Six quantum particles joined as a network of 12 bonds: bounds from springs

Six distinguishable particles of mass 1, except that number 6 has mass 2, move in the two-dimensional continuum at zero total momentum. They are bonded along 12, 13, 15, 16, 23, 24, 26, 34, 35, 45, 46, 56, and H = Σpᵢ²/2mᵢ + Σ_bonds v(r), with ħ = 1. Bound the ground-state energy E for v = −1/r and v = r.

Bounds are rounded outwards (lower ones down, upper ones up), and the constants in their formulas in the safe direction. Percentages come from the printed numbers.

If the kinetic energy is at least Σap², with each p conjugate to its bond, then E is at least the sum of the lowest levels e(a) of ap² + v. The naive split divides each particle's 1/2m equally among its bonds. Any springs kr²/2 on the bonds give a split that wastes nothing: if their ground state has ⟨r²⟩ = D on a bond, then a = kD²/2 and p = Σₗ⟨rₗ·r⟩pₗ/⟨r²⟩ (optimized Hall–Post). In the tables D, a and e are rounded down in turn, and sums count each bond of a row. For k = 1 the normal modes' z = ω² solve (z − 4)²(z − 6)(z² − 8z + 14) = 0, and are 2.59, 4, 4, 5.41, 6, so Σω = ΣD ≈ 10.38.
bonds | naive a | D | a
12, 15, 24, 45 | 1/8 + 1/8 = 1/4 | 0.908248 | 0.412457
13, 23, 34, 35 | 1/8 + 1/8 = 1/4 | 0.907456 | 0.411738
16, 26, 46, 56 | 1/8 + 1/16 = 3/16 | 0.780388 | 0.304502

For v = −1/r, scaling gives e(a) = −1/a. The best springs obey k ∝ 1/D^(3/2), solved by iteration (0.05 s) and rounded.
bond | naive e | e at k = 1 | tuned k | D | a | e
12 (×4) | −4.000 | −2.425 | 0.72 | 1.0344 | 0.3851 | −2.597
13 (×4) | −4.000 | −2.429 | 0.68 | 1.0726 | 0.3911 | −2.557
16 (×4) | −5.334 | −3.285 | 1 | 0.8292 | 0.3437 | −2.910
Summing over bonds gives E ≥ −53.336 (naive), −32.556 (k = 1) and −32.256 (tuned k). Parabolas α + 3.06 kr²/2 that touch v lie above it, so envelope theory gives Σα + Σω ≤ −24.178 + 9.214 × √3.06, and E ≤ −8.060. A Gaussian with variances sD has ⟨H⟩ ≤ 2.3035/s − 15.274/√s, so E ≤ −25.319 at s = 0.091. Write it as exp(−ρ²/4s). Any function of this hyperradius ρ sees at most −0.92140∇² − 44.569/ρ in 10 dimensions, the operator that reproduces those terms, so E ≤ −26.615. A sum of 50 Gaussians reaches −28.349 (8.9 s).
Thus −32.256 ≤ E ≤ −28.349. Relative to the best upper bound, the three splits fall short by 88%, 15% and 14%, and the envelope misses by 72%. Tuning the springs closes 7% of the gap left at k = 1.

For v = r, scaling gives e(a) ≥ 1.73721 a^(1/3). The best springs obey k ∝ 1/√D, solved by iteration (0.05 s) and rounded.
bond | naive e | e at k = 1 | tuned k | D | a | e
12 (×4) | 1.094 | 1.29313 | 0.92 | 0.938287 | 0.404975 | 1.28527
13 (×4) | 1.094 | 1.29238 | 0.92 | 0.942357 | 0.408496 | 1.28898
16 (×4) | 0.994 | 1.16873 | 1 | 0.791995 | 0.313628 | 1.18029
Summing over bonds gives E ≥ 12.728 (naive), 15.01696 (k = 1) and 15.01816 (tuned k). Parabolas α + 1.17 kr²/2 that touch v lie above it, so envelope theory gives Σα + Σω ≤ 5.426 + 10.089 × √1.17, and E ≤ 16.339. A Gaussian with variances sD has ⟨H⟩ ≤ 2.5222/s + 14.185 √s, so E ≤ 15.075 at s = 0.502. Functions of its hyperradius see at most −1.0089∇² + 4.5991 ρ in 10 dimensions, so E ≤ 15.059. A sum of 50 Gaussians reaches 15.046 (13 s).
Thus 15.01816 ≤ E ≤ 15.046. Relative to the best upper bound, the three splits fall short by 15%, 0.19% and 0.19%, and the envelope misses by 8.6%. Tuning the springs closes 4% of the gap left at k = 1.